Building the Kantorovich potential of five electrons on 10 sites of a diamond lattice

A finite lattice model has five electrons, at most one per site. With coordinates in units of 1/√3, the sites are A (1,2,0), B (2,1,1), C (1,0,2), D (3,2,2), E (1,4,2), F (0,1,3), G (4,1,3), H (2,3,3), J (3,0,4), K (1,2,4). The Coulomb pair energy 100/r is rounded to w = 100, 61, 52, 43, 40, 35 at squared distances r² = 1, 8/3, 11/3, 16/3, 19/3, 8. The mean occupations are ρ = A 0.1, B 0.2, C 0.4, D 0.4, E 0.4, F 0.5, G 0.6, H 0.6, J 0.9, K 0.9. A plan is a mixture of configurations (lists of occupied sites) with these means, and V is the least mean repulsion of any plan. No quantum state with these occupations has less.

The pair energies are
    B   C   D  E   F   G   H   J   K
A 100  61  61 61  52  40  52  35  43
B     100 100 52  61  61  61  52  52
C          61 43 100  52  52  61  61
D             61  52 100 100  61  61
E                 52  40 100  35  61
F                     43  61  52 100
G                         61 100  52
H                             52 100
J                                 61

Given any potential u on the sites, call a configuration's repulsion minus its sum of u its net energy. If c is the lowest of the 252 net energies, averaging gives V ≥ c + Σ u_i ρ_i. Start from the Fermi–Amaldi potential, 4/5 of Σ_{j≠i} w_ij ρ_j, rounded: u = A 196, B 246, C 232, D 265, E 204, F 239, G 230, H 258, J 199, K 227. The lowest is BEFGH, with c = 592 − 246 − 204 − 239 − 230 − 258 = −585, so V ≥ −585 + 1144.9 = 559.9.

If every lowest configuration has at most k electrons in a set S, but ρ(S) > k, raising u on S by δ gains δ(ρ(S) − k), until a fuller configuration ties. Each step scans many sets for an S with a large gain. It lists the configurations that are lowest, then one that ties with them soonest and its present net energy.
1. S = EGHJK has ρ = 3.4 but gets 3 from BEFGH. BEGJK has 4 there, at 566 − 246 − 204 − 230 − 199 − 227 = −540, so δ = 45. Now u = (196, 246, 232, 265, 249, 239, 275, 303, 244, 272), c = −720, V ≥ 577.9.
2. S = DHJK has ρ = 2.8 but gets at most 2 from BEFGH, BEGJK. CDEJK has 3 there, at 566 − 232 − 265 − 249 − 244 − 272 = −696, so δ = 24. Now u = (196, 246, 232, 289, 249, 239, 275, 327, 268, 296), c = −768, V ≥ 597.1.
3. S = FK has ρ = 1.4 but gets 1 from BEGJK, CDEJK. DEFJK has 2 there, at 596 − 289 − 249 − 239 − 268 − 296 = −745, so δ = 23. Now u = (196, 246, 232, 289, 249, 262, 275, 327, 268, 319), c = −791, V ≥ 606.3.
4. S = CDFGHJK has ρ = 4.3 but gets at most 4 from BEGJK, CDEJK, DEFJK. CGHJK has 5 there, at 652 − 232 − 275 − 327 − 268 − 319 = −769, so δ = 22. Now u = (196, 246, 254, 311, 249, 284, 297, 349, 290, 341), c = −879, V ≥ 612.9.
5. S = ABCF has ρ = 1.2 but gets 1 from CDEJK, CGHJK, DEFJK, FGHJK. AFGHJ has 2 there, at 548 − 196 − 284 − 297 − 349 − 290 = −868, so δ = 11. Now u = (207, 257, 265, 311, 249, 295, 297, 349, 290, 341), c = −890, V ≥ 615.1.
6. S = B has ρ = 0.2 but gets none from AFGHJ, CDEJK, CGHJK, DEFJK, FGHJK. BFGHK has 1 there, at 652 − 257 − 295 − 297 − 349 − 341 = −887, so δ = 3. Now u = (207, 260, 265, 311, 249, 295, 297, 349, 290, 341), c = −890, V ≥ 615.7.
7. S = BJ has ρ = 1.1 but gets 1 from AFGHJ, BFGHK, CDEJK, CGHJK, DEFJK, FGHJK. BFGHJ has 2 there, at 604 − 260 − 295 − 297 − 349 − 290 = −887, so δ = 3. Now u = (207, 263, 265, 311, 249, 295, 297, 349, 293, 341), c = −893, V ≥ 616.
8. S = ABJK has ρ = 2.1 but gets 2 from AFGHJ, BFGHJ, BFGHK, CDEJK, CGHJK, DEFJK, FGHJK. AGHJK has 3 there, at 596 − 207 − 297 − 349 − 293 − 341 = −891, so δ = 2. Now u = (209, 265, 265, 311, 249, 295, 297, 349, 295, 343), c = −897, V ≥ 616.2.

The lowest configurations can now be mixed into ρ, and such a plan attains the bound:
probability | configuration | repulsion | sum of u
0.4 | CDEJK | 61 + 43 + 61 + 61 + 61 + 61 + 61 + 35 + 61 + 61 = 566 | 1463
0.3 | FGHJK | 43 + 61 + 52 + 100 + 61 + 100 + 52 + 52 + 100 + 61 = 682 | 1579
0.1 | AFGHJ | 52 + 40 + 52 + 35 + 43 + 61 + 52 + 61 + 100 + 52 = 548 | 1445
0.1 | BFGHK | 61 + 61 + 61 + 52 + 43 + 61 + 100 + 61 + 52 + 100 = 652 | 1549
0.1 | BGHJK | 61 + 61 + 52 + 52 + 61 + 100 + 52 + 52 + 100 + 61 = 652 | 1549
Hence V = 0.4·566 + 0.3·682 + 0.1·548 + 0.1·652 + 0.1·652 = 616.2, which is 99.17 below the mean field, Σ_{i<j} w_ij ρ_i ρ_j = 715.37. Relative to that 99.17, the gap was 57% initially, 19% after step 2, 3.3% after step 4, 0.50% after step 6 and 0.20% after step 7.

A state with this density exceeds V by its mean net energy above c. The next configurations are BFHJK (2 above), CDHJK (4 above), DFHJK (4 above), ACGHK (8 above), AFGHK (8 above) and EFGHJ (8 above). So any state with this density, quantum or classical, whose repulsion is at most 616.4 has at least 90% of its probability on the nine lowest ones.